Two-electron density-matrix bounds for HBePH₂, (6e, 7o)

The model geometry is Cs, with these bond lengths in Å: Be–P 2.06; Be–H1 1.34; P–H2, P–H3 1.40. Angles: P–Be–H1 180°, H2–P–Be 93°, H2–P–H3 96°. H is the Coulomb Hamiltonian of 6 electrons in the 7 natural orbitals of a ¹A′ CASSCF/def2-SVP solution, with 8 inner orbitals (7 a′, 1 a″) kept full. This finite model is defined by its integrals in double precision, and its lower bounds say nothing about the continuum.

Orbitals (Cs labels; main atomic weights; outer means beyond the valence shells):
1 (a″): σ(P–H); H2/H3 1s 52%, P 3p 47%
2 (a′): σ(Be–P); P 3p 64%, H2/H3 1s 15%
3 (a′): on P; P 3p 71%, P 3s 23%
4 (a″): σ*(P–H); P 3p 49%, H2/H3 1s 40%, non-valence 11%
5 (a′): σ*(Be–P, P–H); P 3p 30%, H2/H3 1s 20%, Be 2p 16%, non-valence 20%
6 (a′): outer
7 (a″): outer P d

The determinant Φ with occupations |2220000⟩ lies at −356.9838 hartree. E is H's lowest singlet eigenvalue, in millihartree (mEh) from there, and −E will be called the correlation energy. How closely does each positivity condition bound E, and what does it forbid?

Energy bounds are rounded outwards (lower ones down, upper ones up). The gaps and percentages that follow come from the printed numbers, and are rounded down where marked ≥.

⟨H⟩ is linear in the one- and two-electron density matrices (the moments), so its minimum under conditions that every state obeys is a lower bound, here certified in interval arithmetic. The minimizing moments are called the optimum. With annihilators a, occupations n = a†a and their total N, ⟨B†B⟩ ≥ 0 for any linear combination B of monomials aa (D), a†a† (Q) or a†a (G). For aaa (T1) or a†aa (T2), the three-electron terms cancel in ⟨B†B + BB†⟩ ≥ 0. The moments are spin-invariant, and obey the sum rules ⟨X(N − 6)⟩ = ⟨XS_z⟩ = 0 for X = 1 or a†a. So the 6 electrons form 6 singlet and 9 triplet pairs, and the 8 holes 10 and 18. The 353 distinct moments fill blocks of these sizes.
operators | A′ | A″
D, Q, spin 0 | 16 | 12
D, Q, spin 1 | 9 | 12
G, spin 0 | 25 | 24
G, spin 1 | 25 | 24
T1, spin 1/2 | 56 | 56
T1, spin 3/2 | 16 | 19
T2, spin 1/2 | 172 | 171
T2, spin 3/2 | 72 | 75

H couples Φ by V = 77 mEh to a function with occupations |2200200⟩ that lies Δ = 848 above it, so those two alone reach about Δ/2 − √(V² + Δ²/4) = −6.9. Full CI (254 ¹A′ functions) gives a state Ψ with the leading weights |2220000⟩ 0.957, |2200200⟩ 0.0056, |2110110⟩ 0.0039, |2202000⟩ 0.0035, |2200020⟩ 0.0033, |0222000⟩ 0.0030 and occupations 1.981, 1.975, 1.956, 0.030, 0.030, 0.015, 0.013. Ψ proves E ≤ −56.5424 and is numerically exact, so a lower bound's gap to that is its own slack. Among cheaper upper bounds, CISD (49 functions) gives −54.99, CISDT (131 functions) gives −55.37 and CISDTQ (218 functions) gives −56.5272.

In the ladder, Pauli caps each spin orbital at one electron. An eigenvalue is the least value of a condition's mean square over B with coefficients of norm 1, and the last column has those below −10⁻⁵ of the next two conditions, at each optimum.
conditions | E ≥ | gap | gap over −E | seconds | eigenvalues
D | −761 | 704.4576 | 1246% | 0.09 | Q −1.8, G −5.6
D+Pauli | −620 | 563.4576 | 997% | 0.08 | Q −0.99, G −2.5
DQ | −249.2 | 192.6576 | 341% | 0.1 | G −0.49, T1 −0.14
DG | −70.14 | 13.5976 | 24% | 0.2 | Q −0.027, T1 −0.025
DQG | −66.78 | 10.2376 | 18% | 0.2 | T1 −0.0082, T2 −0.012
DQG+T1 | −59.03 | 2.4876 | 4.4% | 0.5 | T2 −0.0024
DQG+T2 | −56.6987 | 0.1563 | 0.28% | 2.4 | –
DQG+T1+T2 | −56.6986 | 0.1562 | 0.28% | 2.7 | –

D alone lets orbital 1 [σ(P–H)] hold 2.75 electrons, and Pauli closes 20% of the D gap.

The D+Pauli optimum violates Q, for example on orbital 3 [on P]. For B = a†₃↑a†₃↓, B†B = (1−n₃↑)(1−n₃↓) = 1 − n₃↑ − n₃↓ + n₃↑n₃↓ has the mean 0.015 in Ψ, but −0.876 in that optimum. In all, Q closes 66% of the D+Pauli gap. Imposing this inequality alone gives E ≥ −548, or 19% of the gain from Q.

The DQ optimum violates G, for example on orbitals 5 [σ*(Be–P, P–H)] and 7 [outer P d]. Take B₁ = a†₇↓a₅↓ and B₂ = a†₅↑a₇↑.
rounded mean of | Ψ | DQ
B₁†B₁ = n₅↓(1−n₇↓) = n₅↓ − n₅↓n₇↓ | 0.014 | 0.006
B₂†B₂ = (1−n₅↑)n₇↑ = n₇↑ − n₅↑n₇↑ | 0.005 | −0.006
B₁†B₂ = a†₅↓a₇↓a†₅↑a₇↑ = a†₅↑a†₅↓a₇↓a₇↑ | 0.004 | 0.049
The last column's −0.006 for B₂ is already impossible, and the cross term makes it worse. For B = B₁ − B₂, ⟨B†B⟩ = 0.006 − 0.006 − 2×0.049 = −0.098, against 0.011 in Ψ. In all, G closes 95% of the DQ gap. Imposing this 2×2 block alone gives E ≥ −242.4, or 3.7% of the gain from G. All of G on these 2 orbitals gives E ≥ −241.5, or 4.2% of that gain.

The DG optimum violates Q, for example on orbitals 2 [σ(Be–P)], 3 [on P], 5 [σ*(Be–P, P–H)] and 6 [outer]. Take B₁ = a†₆↑a†₆↓, B₂ = a†₅↑a†₅↓, B₃ = a†₃↑a†₃↓ and B₄ = a†₂↑a†₂↓.
rounded mean of | Ψ | DG
B₁†B₁ = (1−n₆↑)(1−n₆↓) = 1 − n₆↑ − n₆↓ + n₆↑n₆↓ | 0.989 | 0.989
B₂†B₂ = (1−n₅↑)(1−n₅↓) = 1 − n₅↑ − n₅↓ + n₅↑n₅↓ | 0.980 | 0.978
B₃†B₃ = (1−n₃↑)(1−n₃↓) = 1 − n₃↑ − n₃↓ + n₃↑n₃↓ | 0.015 | 0.015
B₄†B₄ = (1−n₂↑)(1−n₂↓) = 1 − n₂↑ − n₂↓ + n₂↑n₂↓ | 0.006 | 0.007
B₁†B₂ = a₆↓a₆↑a†₅↑a†₅↓ = a†₅↑a†₅↓a₆↓a₆↑ | 0.005 | 0.010
B₁†B₃ = a₆↓a₆↑a†₃↑a†₃↓ = a†₃↑a†₃↓a₆↓a₆↑ | −0.057 | −0.074
B₁†B₄ = a₆↓a₆↑a†₂↑a†₂↓ = a†₂↑a†₂↓a₆↓a₆↑ | −0.021 | −0.043
B₂†B₃ = a₅↓a₅↑a†₃↑a†₃↓ = a†₃↑a†₃↓a₅↓a₅↑ | −0.074 | −0.093
B₂†B₄ = a₅↓a₅↑a†₂↑a†₂↓ = a†₂↑a†₂↓a₅↓a₅↑ | −0.044 | −0.069
B₃†B₄ = a₃↓a₃↑a†₂↑a†₂↓ = a†₂↑a†₂↓a₃↓a₃↑ | 0.006 | 0.000
For B = B₁ + B₂ + 6B₃ + 6B₄, the last column gives ⟨B†B⟩ = 0.989 + 0.978 + 36×0.015 + 36×0.007 + 2×0.010 − 12×0.074 − 12×0.043 − 12×0.093 − 12×0.069 + 72×0.000 = −0.569, against 0.815 in Ψ. In all, Q closes 25% of the DG gap. Imposing this 4×4 block alone gives E ≥ −69.78, or 11% of the gain from Q. All of Q on these 4 orbitals gives E ≥ −69.62, or 15% of that gain.

The DQG optimum violates T1, for example on orbitals 1 [σ(P–H)], 2 [σ(Be–P)], 3 [on P] and 4 [σ*(P–H)]. Take B₁ = a₄↑a₂↑a₁↑ and B₂ = a₄↑a₃↑a₁↑ (braces are anticommutators).
rounded mean of | Ψ | DQG
{B₁†, B₁} = n₁↑n₂↑n₄↑ + (1−n₁↑)(1−n₂↑)(1−n₄↑) = 1 − n₁↑ − n₂↑ − n₄↑ + n₁↑n₂↑ + n₁↑n₄↑ + n₂↑n₄↑ | 0.0062 | 0.0049
{B₂†, B₂} = n₁↑n₃↑n₄↑ + (1−n₁↑)(1−n₃↑)(1−n₄↑) | 0.0041 | 0.0015
{B₁†, B₂} = [n₁↑n₄↑ − (1−n₁↑)(1−n₄↑)]a†₂↑a₃↑ = −(1 − n₁↑ − n₄↑)a†₂↑a₃↑ | 0.0043 | 0.0054
In the last column the cross term's size exceeds the Cauchy–Schwarz limit √(0.0049×0.0015) = 0.0027. For B = B₁ − B₂, ⟨B†B + BB†⟩ = 0.0049 + 0.0015 − 2×0.0054 = −0.0044, against 0.0017 in Ψ. In all, T1 closes 76% of the DQG gap. Imposing this 2×2 block alone gives E ≥ −66.37, or 5.3% of the gain from T1. All of T1 on these 4 orbitals gives E ≥ −66.35, or 5.5% of that gain.

The DQG optimum violates T2, for example on orbitals 1 [σ(P–H)], 2 [σ(Be–P)], 3 [on P] and 4 [σ*(P–H)]. Take B₁ = a†₃↑a₄↑a₁↑ and B₂ = a†₂↑a₄↑a₁↑.
rounded mean of | Ψ | DQG
{B₁†, B₁} = n₁↑(1−n₃↑)n₄↑ + (1−n₁↑)n₃↑(1−n₄↑) = n₃↑ − n₁↑n₃↑ + n₁↑n₄↑ − n₃↑n₄↑ | 0.0099 | 0.0064
{B₂†, B₂} = n₁↑(1−n₂↑)n₄↑ + (1−n₁↑)n₂↑(1−n₄↑) | 0.0077 | 0.0030
{B₁†, B₂} = −[n₁↑n₄↑ − (1−n₁↑)(1−n₄↑)]a†₂↑a₃↑ = (1 − n₁↑ − n₄↑)a†₂↑a₃↑ | −0.0043 | −0.0054
In the last column the cross term's size exceeds the Cauchy–Schwarz limit √(0.0064×0.0030) = 0.0044. For B = B₁ + B₂, ⟨B†B + BB†⟩ = 0.0064 + 0.0030 − 2×0.0054 = −0.0014, against 0.0090 in Ψ. In all, T2 closes 98% of the DQG gap. Imposing this 2×2 block alone gives E ≥ −66.76, or 0.2% of the gain from T2. All of T2 on these 4 orbitals gives E ≥ −66.31, or 4.7% of that gain.

The DQG+T1 optimum violates T2, for example on orbitals 2 [σ(Be–P)], 3 [on P], 5 [σ*(Be–P, P–H)] and 6 [outer]. Take B₁ = a†₆↓a₅↑a₂↑ and B₂ = a†₆↓a₆↑a₃↑.
rounded mean of | Ψ | DQG+T1
{B₁†, B₁} = n₂↑n₅↑(1−n₆↓) + (1−n₂↑)(1−n₅↑)n₆↓ = n₆↓ + n₂↑n₅↑ − n₂↑n₆↓ − n₅↑n₆↓ | 0.00953 | 0.01006
{B₂†, B₂} = n₃↑n₆↑(1−n₆↓) + (1−n₃↑)(1−n₆↑)n₆↓ | 0.00111 | 0.00059
{B₁†, B₂} = [(1−n₆↓) + n₆↓]a†₂↑a†₅↑a₆↑a₃↑ = a†₂↑a†₅↑a₆↑a₃↑ | −0.00247 | −0.00251
In the last column the cross term's size exceeds the Cauchy–Schwarz limit √(0.01006×0.00059) = 0.00244. For B = B₁ + 4B₂, ⟨B†B + BB†⟩ = 0.01006 + 16×0.00059 − 8×0.00251 = −0.00058, against 0.00753 in Ψ. In all, T2 closes 94% of the DQG+T1 gap. Imposing this 2×2 block alone gains next to nothing. All of T2 on these 4 orbitals gives E ≥ −59.01, or 0.9% of the gain from T2.

The optima's moments, here and above, are uncertified. In this selection, n with no arrow counts both spins.
rounded mean of | Ψ | DQG+T1+T2 | DQG+T1 | DQG | DQ
n₁ | 1.981 | 1.980 | 1.979 | 1.974 | 1.869
n₂ | 1.975 | 1.975 | 1.973 | 1.969 | 1.853
n₃ | 1.956 | 1.956 | 1.954 | 1.951 | 1.854
n₄ | 0.030 | 0.031 | 0.033 | 0.033 | 0.130
n₅ | 0.030 | 0.030 | 0.032 | 0.036 | 0.115
n₆ | 0.015 | 0.015 | 0.016 | 0.018 | 0.088
n₇ | 0.013 | 0.013 | 0.014 | 0.019 | 0.091
a†₅↑a†₅↓a₃↓a₃↑ | −0.074 | −0.074 | −0.076 | −0.080 | −0.167
a†₄↑a†₄↓a₃↓a₃↑ | −0.059 | −0.059 | −0.058 | −0.061 | −0.103
a†₆↑a†₆↓a₃↓a₃↑ | −0.057 | −0.057 | −0.063 | −0.073 | −0.189

So −56.6986 ≤ E ≤ −56.5424. CISD provably holds at least 54.99/66.78 ≥ 82.3% of the correlation energy by DQG, and 54.99/56.6986 ≥ 96.9% by DQG+T1+T2.